Order of two Bloch levels at Γ in a tetragonal lattice with space group P4₂/mnm

A particle in the infinite continuum has H = −∇² + V, with

V = −0.2 C₁ + 0.4 C₂ + 0.3 C₃
C₁ = cos 2z
C₂ = cos x cos z + cos y cos z
C₃ = sin x sin y cos z

The coordinates are the phases bᵢ·r of the cell's reciprocal basis, so ∇² = ∂x² + ∂y² + 0.25∂z², with energies in units of ħ²b₁²/2m. Reciprocal vectors G = (h, j, l) have integer entries, and |G|² = h² + j² + 0.25l².

At Bloch vector k = (0, 0, 0), sector A is even under (x, y, z) → (y, x, z) and (−y + π, x + π, −z + π), and odd under (−x + π, y + π, z + π). Sector B is even under (−y, −x, z) and (x, y, −z), and odd under (−x + π, y + π, z + π). Bound their lowest levels, E_A and E_B, and Δ = E_B − E_A.

Bounds are rounded outwards (lower ones down, upper ones up). Percentages and bounds on Δ come from the printed numbers.

Term by term V ≥ −(0.2×1 + 0.4×2 + 0.3×1) = −1.3, and subdividing the cell proves V ≥ v = −1.01.

Sector A has symmetrized waves of kinetic energy 0.25, 2, 2.25, …, of which eleven are needed.

function | kinetic energy t | mean square
f₁ = sin z | 0.25 | 1/2
f₂ = cos x sin 2z + cos y sin 2z | 2 | 1/2
f₃ = cos x cos y sin z | 2.25 | 1/8
f₄ = sin 3z | 2.25 | 1/2
f₅ = sin x sin y sin 2z | 3 | 1/8
f₆ = cos 2x sin z + cos 2y sin z | 4.25 | 1/2
f₇ = cos x cos y sin 3z | 4.25 | 1/8
f₈ = cos x sin 4z + cos y sin 4z | 5 | 1/2
f₉ = sin 2x sin y sin z + sin x sin 2y sin z | 5.25 | 1/4
f₁₀ = cos 2x sin 3z + cos 2y sin 3z | 6.25 | 1/2
f₁₁ = sin 2x sin y sin 3z + sin x sin 2y sin 3z | 7.25 | 1/4

C₁f₁ = −(1/2) f₁ + (1/2) f₄
C₂f₁ = (1/2) f₂
C₃f₁ = (1/2) f₅
Vf₁ = 0.1 f₁ + 0.2 f₂ − 0.1 f₄ + 0.15 f₅
C₁f₂ = (1/2) f₈
C₂f₂ = (1/2) f₁ + f₃ + (1/2) f₄ + (1/4) f₆ + f₇ + (1/4) f₁₀
C₃f₂ = (1/4) f₉ + (1/4) f₁₁
Vf₂ = 0.2 f₁ + 0.4 f₃ + 0.2 f₄ + 0.1 f₆ + 0.4 f₇ − 0.1 f₈ + 0.075 f₉ + 0.1 f₁₀ + 0.075 f₁₁

So f₁ has energy θ = 0.25 + 0.1 = 0.35, and squared couplings (after normalization) w₂ = 0.2² = 0.04, w₄ = 0.1² = 0.01 and w₅ = 0.15²/4 = 0.005625. Orthogonal to f₁ and f₂, H ≥ t + v ≥ 2.25 − 1.01 = 1.24. So E = 0.305 is a lower bound if the Schur complement of H − E on f₁ and f₂ is nonnegative. Each other function lowers that by at most the product of its couplings over t + v − E, which leaves 1/2 × [[a, b], [b, c]], with
a = 0.045 − 0.01/0.935 − 0.005625/1.685 ≥ 0.03096
c = 1.695 − 0.08/0.935 − 0.05/2.935 − 0.01/3.685 − 0.0028125/3.935 − 0.01/4.935 − 0.0028125/5.935 ≥ 1.58647
|b| = |0.2 + 0.02/0.935| ≤ 0.2214
As a > 0 and ac ≥ b², E_A ≥ 0.305. From above, f₁ + u f₂ has energy (0.35 + 0.4 u + 2 u²)/(1 + u²), and u = −0.12 gives E_A ≤ 0.3262.

Sector B starts at t = 0.25, 1, 2, …, of which nine are needed.

function | t | mean square
g₁ = cos z | 0.25 | 1/2
g₂ = cos x + cos y | 1 | 1
g₃ = sin x sin y | 2 | 1/4
g₄ = cos x cos 2z + cos y cos 2z | 2 | 1/2
g₅ = cos x cos y cos z | 2.25 | 1/8
g₆ = cos 3z | 2.25 | 1/2
g₇ = sin x sin y cos 2z | 3 | 1/8
g₈ = cos 2x cos z + cos 2y cos z | 4.25 | 1/2
g₉ = sin 2x sin y cos z + sin x sin 2y cos z | 5.25 | 1/4

C₁g₁ = (1/2) g₁ + (1/2) g₆
C₂g₁ = (1/2) g₂ + (1/2) g₄
C₃g₁ = (1/2) g₃ + (1/2) g₇
Vg₁ = −0.1 g₁ + 0.2 g₂ + 0.15 g₃ + 0.2 g₄ − 0.1 g₆ + 0.15 g₇
C₁g₂ = g₄
C₂g₂ = g₁ + 2 g₅ + (1/2) g₈
C₃g₂ = (1/2) g₉
Vg₂ = 0.4 g₁ − 0.2 g₄ + 0.8 g₅ + 0.2 g₈ + 0.15 g₉

Here θ = 0.25 − 0.1 = 0.15, and w₂ = 0.2²×2 = 0.08, w₃ = 0.15²/2 = 0.01125, w₄ = 0.2² = 0.04, w₆ = 0.1² = 0.01 and w₇ = 0.15²/4 = 0.005625. Keeping g₁ and g₂, with E = −0.017 below 2 − 1.01:
a = 0.167 − 0.05125/1.007 − 0.01/1.257 − 0.005625/2.007 ≥ 0.1053
c = 2.034 − 0.04/1.007 − 0.16/1.257 − 0.04/3.257 − 0.01125/4.257 ≥ 1.852
|b| = |0.4 + 0.04/1.007| ≤ 0.4398
As a > 0 and ac ≥ b², E_B ≥ −0.017. From above, g₁ + u g₂ has energy (0.15 + 0.8 u + 2 u²)/(1 + 2 u²), and u = −0.21 gives E_B ≤ 0.065.

So far −0.3432 ≤ Δ ≤ −0.24, which already puts B lower. Now let P project on a sector's n functions of least kinetic energy, listed above or not. Ritz's upper bound ignores the rest. Schur's lower bound keeps the couplings to them, but lowers V to −1.01 among them. Aronszajn's lowers W = V + 1.01 ≥ 0 to WP(PWP)⁻¹PW, and also bounds the second level, which Temple's inequality needs.

sector | n | Ritz (upper) | Schur | Aronszajn | Temple | (upper − best lower)/splitting | time
A | 1 | 0.350 | 0.279 | 0.283 | 0.272 | 22% | 4 ms
A | 4 | 0.3179 | 0.3135 | 0.3136 | 0.3124 | 1.4% | 4 ms
A | 9 | 0.315151 | 0.315071 | 0.315073 | 0.314880 | 0.026% | 5 ms
A | 20 | 0.31508380 | 0.31508341 | 0.31508342 | 0.31508144 | 0.00013% | 6 ms
B | 1 | 0.15 | −0.25 | −0.19 | −0.69 | 114% | 5 ms
B | 4 | 0.032 | 0.005 | 0.009 | −0.010 | 7.7% | 5 ms
B | 9 | 0.01678 | 0.01602 | 0.01605 | 0.01351 | 0.24% | 6 ms
B | 20 | 0.0161569 | 0.0161532 | 0.0161532 | 0.0161253 | 0.0012% | 6 ms

Hence −0.29893060 ≤ Δ ≤ −0.29892652, and B is lower. Among all the levels at this k (uncertified), E_A is band 3 and E_B is band 2.

First-order perturbation theory gives Δ = −0.2. Second order gives 0.35 − 0.04/1.75 − 0.01/2 − 0.005625/2.75 ≈ 0.3201 for A, which is provably too high, by about 1.7% of |Δ|. For B it gives 0.15 − 0.08/0.75 − 0.05125/1.75 − 0.01/2 − 0.005625/2.75 ≈ 0.0070, which is provably too low, by about 3.1% of |Δ|.

Against E_A ≈ 0.3150835 (from a more precise calculation), at n = 9 the Ritz value, 0.3151501, is 0.0000666 too high and the Schur bound, 0.3150717, is 0.0000118 too low. The omitted part of the state has mean kinetic energy 6.5 and mean potential −0.1 (uncertified), where the bound assumes −1.01. Giving every omitted function the least of their kinetic energies, 6, makes the Schur bound 0.3150628, which multiplies its error by 1.8. Using the floor −1.3 instead makes the Schur bound 0.3150670, which multiplies its error by 1.4.